The one-dimensional exponential model of Li⁺

Two electrons on a continuous line repel by w(r) = exp(−r/2), in atomic units. A nucleus of charge 3 attracts each with v(x) = −3 exp(−|x|/2). E is the lowest triplet, and E′ the second triplet.

Bounds, including those on v, orbital energies and Onsager's cost, are rounded outwards (lower ones down, upper ones up). Tabulated gaps come from the printed numbers.

Cutting the line at ±13 with Neumann conditions can only lower E, and v ≥ −0.005 outside. With one or two electrons out there, their repulsion dropped and the rest bounded as below, the energy is at least −2.072 − 0.005 = −2.077 or −2 × 0.005 = −0.010. So a lower bound for |x| < 13 holds on the whole line, up to −2.077.

At the nucleus, v(0) = −3. Inside the cuts, orbitals 1 to 8 have energies of at least −2.072, −1.081, −0.609, −0.287, −0.111, −0.023, 0.009, 0.061. Dropping w gives E ≥ −2.072 − 1.081 = −3.153.

Onsager: w is positive definite, so the two electrons with countercharge 1.2 at 0 have energy ≥ 0, self-terms included. In place of their repulsion, v becomes −1.8 exp(−|x|/2), at a cost of ½(2 + 1.2²)w(0) ≤ 1.720. The new levels inside the cuts give E ≥ −1.156 − 0.501 − 1.720 = −3.377, worse than dropping w.

A preliminary trial state gives E ≤ −2.73. Bazley's inequality w ≥ P[P(w + c)⁻¹P]⁻¹P − c holds for any projection P and shift c > 0. If P keeps the orbital products with energy under the cutoff −2.73 + c, all others stay at or above −2.73, and a finite matrix gives the bound. For the orbitals (1,2) alone, ⟨w⟩ ≈ 0.525 − 0.087 ≈ 0.438 would become 1/2.533 − 0.02 ≈ 0.375 at c = 0.02. The cutoff −2.71 keeps one triplet and gives −2.778. The best trial state's main configurations in the first eight orbitals have these uncertified weights.
orbitals | energy | in that matrix's lowest state | in the best trial state (hard-wall orbitals)
(1,2) | −2.072 − 1.081 = −3.153 | 1.0000 | 0.9795
(1,4) | −2.072 − 0.287 = −2.359 | left out | 0.0132
(2,3) | −1.081 − 0.609 = −1.690 | left out | 0.0051
(1,6) | −2.072 − 0.023 = −2.095 | left out | 0.0006
(1,8) | −2.072 + 0.061 = −2.011 | left out | 0.0004
(2,5) | −1.081 − 0.111 = −1.192 | left out | 0.0002
(3,4) | −0.609 − 0.287 = −0.896 | left out | 0.0002
all others | – | under 0.0005 | 0.0008

Rayleigh–Ritz with walls at ±13 gives upper bounds, and gaps are relative to w's effect, 0.420.
c | cutoff | Neumann states | lower | upper | gap | time
0.02 | −2.71 | 1 | −2.778 | −2.713 | 15% | 30 ms
0.5 | −2.23 | 3 | −2.743 | −2.722 | 5.0% | 30 ms
1 | −1.73 | 9 | −2.736 | −2.723 | 3.1% | 30 ms
2 | −0.73 | 24 | −2.7338 | −2.7323 | 0.36% | 60 ms
3 | 0.27 | 66 | −2.73348 | −2.73301 | 0.11% | 70 ms
7 | 4.27 | 283 | −2.733346 | −2.733304 | 0.010% | 0.13 s
20 | 17.27 | 987 | −2.7333357 | −2.7333302 | 0.0013% | 1.3 s
With fewer states, Neumann cuts at ±2 give −2.941 inside but only −3.216 outside, and walls there give −2.151. Neumann cuts at ±5 give −2.736 inside and −2.319 outside, and walls there give −2.731. Altogether −2.7333357 ≤ E ≤ −2.7333302. Even without w, the enclosures of the orbital energies would leave a gap of 3.5×10⁻⁶.

The same method encloses the other state.
state | bound without w (inside the cuts) | main orbitals and weight | lower | upper | minus E
second triplet | −2.681 | (1,3), 94% | −2.368051 | −2.368036 | [0.3652792, 0.3652997]

Heavier nuclei give:
nuclear charge | E | E′ − E
4 | [−4.01671, −4.01669] | [0.52689, 0.52693]
5 | [−5.36183, −5.36180] | [0.67628, 0.67634]
7 | [−8.17486, −8.17481] | [0.95096, 0.95106]